Contact wells on a line

A particle on the line has H = −d²/dx² − Σgᵢδ(x − xᵢ) (ħ²/2m = 1), with g = (1, 2, 3, 1, −3) at the points 0, 2, 4, 6, 8. Enclose the lowest energy E₀.

Bounds are rounded outwards (lower ones down, upper ones up). Gaps and percentages come from the rounded numbers as printed.

At fixed values v on the wells, the least ∫(ψ′² + κ²ψ²) is κv·Mv. A stretch of length L adds coth κL to M's diagonal at both ends and −1/sinh κL between them, and a half-line adds 1. So E₀ ≥ −κ² exactly when κM − diag g ≥ 0, and as no off-diagonal entry is positive it is enough that κ(Mv)ᵢ ≥ gᵢvᵢ for one positive v. Rational e^κ makes M rational.

κ = ln 5 gives (coth, 1/sinh) = (313/312, 25/312) for L = 2. With v = (1, 1, 2, 1, 1),
  (25/13) ln 5 ≥ 1, as (Mv)₁ = 625/312 − 25/312 = 25/13
  (551/312) ln 5 ≥ 2, as (Mv)₂ = −25/312 + 313/156 − 25/156 = 551/312
  (601/156) ln 5 ≥ 6, as (Mv)₃ = −25/312 + 313/78 − 25/312 = 601/156
  (551/312) ln 5 ≥ 1, as (Mv)₄ = −25/156 + 313/156 − 25/312 = 551/312
  (25/13) ln 5 ≥ −3, as (Mv)₅ = −25/312 + 625/312 = 25/13
so E₀ ≥ −ln²5 > −2.591.

κ = ln(9/2) gives (coth, 1/sinh) = (6577/6545, 648/6545) for L = 2. Then v = (0, 1, 7, 1, 0) has Mv = (−648/6545, 8618/6545, 90782/6545, 8618/6545, −648/6545), and κv·Mv = (8618/6545 + 90782/935 + 8618/6545) ln(9/2) < 2 + 147 + 1 = Σgv². So E₀ ≤ −ln²(9/2) < −2.262.

So −2.591 ≤ E₀ ≤ −2.262, a gap of 14% of |E₀|. Numerically (uncertified) E₀ ≈ −2.2767. On the same scale the lower bound misses it by 14%, and the upper by 0.65%.